Four bosons in a harmonic trap with a barrier, in one dimension

Four bosons (ħ = m = 1) move in the continuum on the whole line, in the potential v(x) = 0.125x² + 3 exp(−(x − 1)²). They have the Gaussian repulsion w(r) = exp(−r²). E is the lowest level, and E′ the second level.

Bounds, including those on orbital energies and Onsager's cost, are rounded outwards (lower ones down, upper ones up). Gaps and the percentage recovered come from the printed numbers.

Cutting the line at ±8 with Neumann conditions can only lower E, and v ≥ 8.000 outside. With one, two, three or four particles out there, their repulsion dropped and the rest bounded as below, the energy is at least 3.410 + 8.000 = 11.410, 1.829 + 2 × 8.000 = 17.829, 0.666 + 3 × 8.000 = 24.666 or 4 × 8.000 = 32.000. So a lower bound for |x| < 8 holds on the whole line, up to 11.410.

Inside the cuts, orbitals 1 to 4 have energies of at least 0.666, 1.533, 1.706, 2.360. Dropping w gives E ≥ 4 × 0.666 = 2.664.

Onsager: w is positive definite, so the four particles with countercharges 0.9, 1, 1 and 0.5 at −2.5, −1.5, −0.5 and 2.75 have energy ≥ 0, self-terms included. In place of their repulsion, v gains 0.9w(|x + 2.5|) + w(|x + 1.5|) + w(|x + 0.5|) + 0.5w(|x − 2.75|), at a cost of ½(4 + 0.9² + 1² + 1² + 0.5²)w(0) + 1.9w(1) + 0.9w(2) + 0.5w(3.25) + 0.5w(4.25) + 0.45w(5.25) ≤ 4.246. The new levels inside the cuts give E ≥ 4 × 2.048 − 4.246 = 3.946, recovering 52% of w's effect (about 2.46).

A preliminary trial state gives E ≤ 5.13. Bazley's inequality w ≥ P[P(w + c)⁻¹P]⁻¹P − c holds for any projection P and shift c > 0. If P keeps the orbital products with energy under the cutoff 5.13 + 6c, all others stay at or above 5.13, and a finite matrix gives the bound. Projected singly, the pairs in the orbitals (1,1,1,1), even or odd under exchange, would trade means for harmonic means:
pair | number | ⟨w⟩ | 1/⟨1/(w + 0.02)⟩ − 0.02
(1,1) even | 6 | 0.558 | 0.163
First order is about 2.664 + 6 × 0.558 ≈ 6.012. The cutoff 5.25 keeps ten states and gives 4.238. The best trial state's main configurations in the first eight orbitals have these uncertified weights.
orbitals | energy | in that matrix's lowest state | in the best trial state
(1,1,1,3) | 3 × 0.666 + 1.706 = 3.704 | 0.9509 | 0.8102
(1,1,3,4) | 2 × 0.666 + 1.706 + 2.360 = 5.398 | left out | 0.0733
(1,1,2,3) | 2 × 0.666 + 1.533 + 1.706 = 4.571 | 0.0322 | 0.0351
(1,2,2,3) | 0.666 + 2 × 1.533 + 1.706 = 5.438 | left out | 0.0338
(1,1,1,1) | 4 × 0.666 = 2.664 | 0.0079 | 0.0137
(1,1,3,3) | 2 × 0.666 + 2 × 1.706 = 4.744 | 0.0011 | 0.0083
(1,1,1,2) | 3 × 0.666 + 1.533 = 3.531 | 0.0067 | 0.0081
all others | – | 0.0012 | 0.0175

Rayleigh–Ritz with walls at ±8 gives upper bounds, and gaps are relative to w's effect, 2.46.
c | cutoff | Neumann states | lower | upper | gap | time
0.02 | 5.25 | 10 | 4.23 | 5.34 | 45% | 40 ms
0.2 | 6.33 | 26 | 4.95 | 5.14 | 7.7% | 50 ms
0.5 | 8.13 | 83 | 5.087 | 5.127 | 1.6% | 70 ms
1 | 11.13 | 354 | 5.1178 | 5.1222 | 0.18% | 0.18 s
1.5 | 14.13 | 1013 | 5.12092 | 5.12148 | 0.023% | 0.61 s
At the fixed cutoff 11.13, c = 0.05 gives 5.0915, c = 0.5 gives 5.1146, c = 1 gives 5.1178 and c = 1.1 gives only the omitted states' 11.13 − 6 × 1.1 = 4.53. Altogether 5.12092 ≤ E ≤ 5.12148.

The same method encloses the other states.
state | bound without w (inside the cuts) | main orbitals and weight | lower | upper | minus E
second level | 3.531 | (1,1,1,1), 61% | 5.37606 | 5.37673 | [0.25458, 0.25581]
third level | 3.704 | (1,1,3,3), 74% | 5.78619 | 5.78677 | [0.66471, 0.66585]

Other repulsions give:
w | E | E′ − E
0.1 exp(−r²) | [2.99438, 2.99446] | [0.84359, 0.84374]
0.25 exp(−r²) | [3.46279, 3.46304] | [0.64206, 0.64351]
0.5 exp(−r²) | [4.1736, 4.1769] | [0.3026, 0.3087]
1.5 exp(−r²) | [5.6431, 5.6480] | [0.5742, 0.5835]